Quantum Max Cut on a triangulated polyhedron with 12 vertices, with weights

On 12 qubits, hᵢⱼ = (1 − SWAPᵢⱼ)/2 projects on a singlet. Bound the top eigenvalue λ of Σ w hᵢⱼ over the 30 edges:
w = 3 on 4–10, 4–11, 5–7, 5–10, 6–7, 6–11
w = 2 on 4–5, 4–6, 5–6, 7–10, 7–11, 10–11
w = 1 on 1–2, 1–3, 1–5, 1–6, 2–3, 2–4, 2–5, 3–4, 3–6, 7–8, 7–9, 8–9, 8–11, 8–12, 9–10, 9–12, 10–12, 11–12

Bounds are rounded outwards (lower ones down, upper ones up). Percentages come from the printed bounds, and the share of λ that the matching achieves is rounded down.

Any state's score bounds λ from below. A maximum cut, {1,3,4,5,7,9,11,12} | {2,6,8,10}, misses 1–3, 1–5, 3–4, 4–5, 4–11, 5–7, 7–9, 7–11, 9–12, 11–12, and scores 32/2 as a product state. Singlets on the matching 1–2, 4–11, 5–10, 6–7, 8–12 leave 1/4 on the other edges, and score 11 + 37/4 = 20.25.

From above, a star of d edges has Σh ≤ (d+1)/2, so the positive parts of 2⟨h⟩ − 1 form a fractional matching. Its dual, yᵢ + yⱼ ≥ w with y = 2 on {4,5,6}, 1 on {7,10,11} and 1/2 on {1,2,3,8,9,12}, gives λ ≤ (48 + 12)/2 = 30.

Squares of Hermitian operators are nonnegative, and expand by h² = h and {hᵢⱼ, hᵢₖ} = (hᵢⱼ + hᵢₖ − hⱼₖ)/2. Images are under the 12 symmetries generated by (2 3)(5 6)(8 9)(10 11), (1 2 3)(4 6 5)(7 10 11)(8 9 12) and (1 8 3 12 2 9)(4 10 5 7 6 11).
  (3 − (h₁,₅ + h₂,₅ + h₄,₅ + h₅,₆ + h₅,₇ + h₅,₁₀))² ≤ 9 − 2.5(h₁,₅ + h₂,₅ + h₄,₅ + h₅,₆ + h₅,₇ + h₅,₁₀) − 0.5(h₁,₂ + h₁,₆ + h₂,₄ + h₄,₆ + h₄,₁₀ + h₆,₇ + h₇,₁₀) (non-edges dropped), weight 12, 6 images
  (3 − 2(h₁,₂ + h₁,₃ + h₂,₃))² = 9 − 6(h₁,₂ + h₁,₃ + h₂,₃), weight 5, 2 images
  (3 − 2(h₁,₂ + h₁,₅ + h₂,₅))² = 9 − 6(h₁,₂ + h₁,₅ + h₂,₅), weight 6, 6 images
  (3 − 2(h₄,₅ + h₄,₁₀ + h₅,₁₀))² = 9 − 6(h₄,₅ + h₄,₁₀ + h₅,₁₀), weight 12, 6 images
The weighted sum is ≥ 0, with constant 6×12×9 + 2×5×9 + 6×6×9 + 6×12×9 = 1710. Dropping non-edges, each coefficient of −h should reach 72w:
  1–2, 1–3, 2–3, 8–9, 8–12, 9–12: 12×0.5 + 5×6 + 6×6 = 72
  12 edges like 1–5: 12×2.5 + 12×0.5 + 6×6 = 72
  4–5, 4–6, 5–6, 7–10, 7–11, 10–11: 2×12×2.5 + 2×12×0.5 + 12×6 = 144
  4–10, 4–11, 5–7, 5–10, 6–7, 6–11: 2×12×0.5 + 2×12×2.5 + 2×12×6 = 216
So λ ≤ 1710/72 = 23.75.

Diagonalization certifies 21.9202 ≤ λ ≤ 21.9203. Measured from the lower end, the stars are 37% off and these squares 8.3%. At level k of a hierarchy, a semidefinite program finds the best sum of squares of degree-k polynomials in Paulis or swaps:
  Pauli level 1 (10 moments): λ ≤ 30.0001, 37% off
  swap level 1 (160 moments): λ ≤ 22.4915, 2.6% off
  Pauli level 2 (160 moments, 0.1 s): λ ≤ 22.2834, 1.7% off

Uncertified ⟨h⟩ at swap level 1 (in brackets, the top eigenstate), for one edge of each symmetry class: 0.50 (0.49) on 1–2, 0.43 (0.42) on 1–5, 0.36 (0.43) on 4–5, 0.56 (0.49) on 4–10. The relaxation puts 12.007 on the 36 pairs within {1…7,10,11}, where a total spin ≥ 1/2 allows (9 − 1)(9 + 3)/8 = 12. That constraint with its symmetry images gains almost nothing.

Total spin 6 scores 0. For each lower total spin S, the top eigenvalue, and its bound from swap level 1 with ⟨hS²⟩ = S(S+1)⟨h⟩ imposed:
  S = 5, irrep [11,1], dimension 12 − 1 = 11: x/2 ≈ 8.541, where x² − 22x + 84 = 0; bound 8.703
  S = 4, irrep [10,2], dimension 66 − 12 = 54: 14.965; bound 15.055
  S = 3, irrep [9,3], dimension 220 − 66 = 154: 18.381; bound 18.833
  S = 2, irrep [8,4], dimension 495 − 220 = 275: 20.096; bound 20.891
  S = 1, irrep [7,5], dimension 792 − 495 = 297: 21.568; bound 22.142
  S = 0, irrep [6,6], dimension 924 − 792 = 132: 21.920; bound 22.479
Only S = 0 and 1 have bounds reaching λ.

By the printed squares alone, the matching achieves 20.25/23.75 ≥ 85.2% of λ.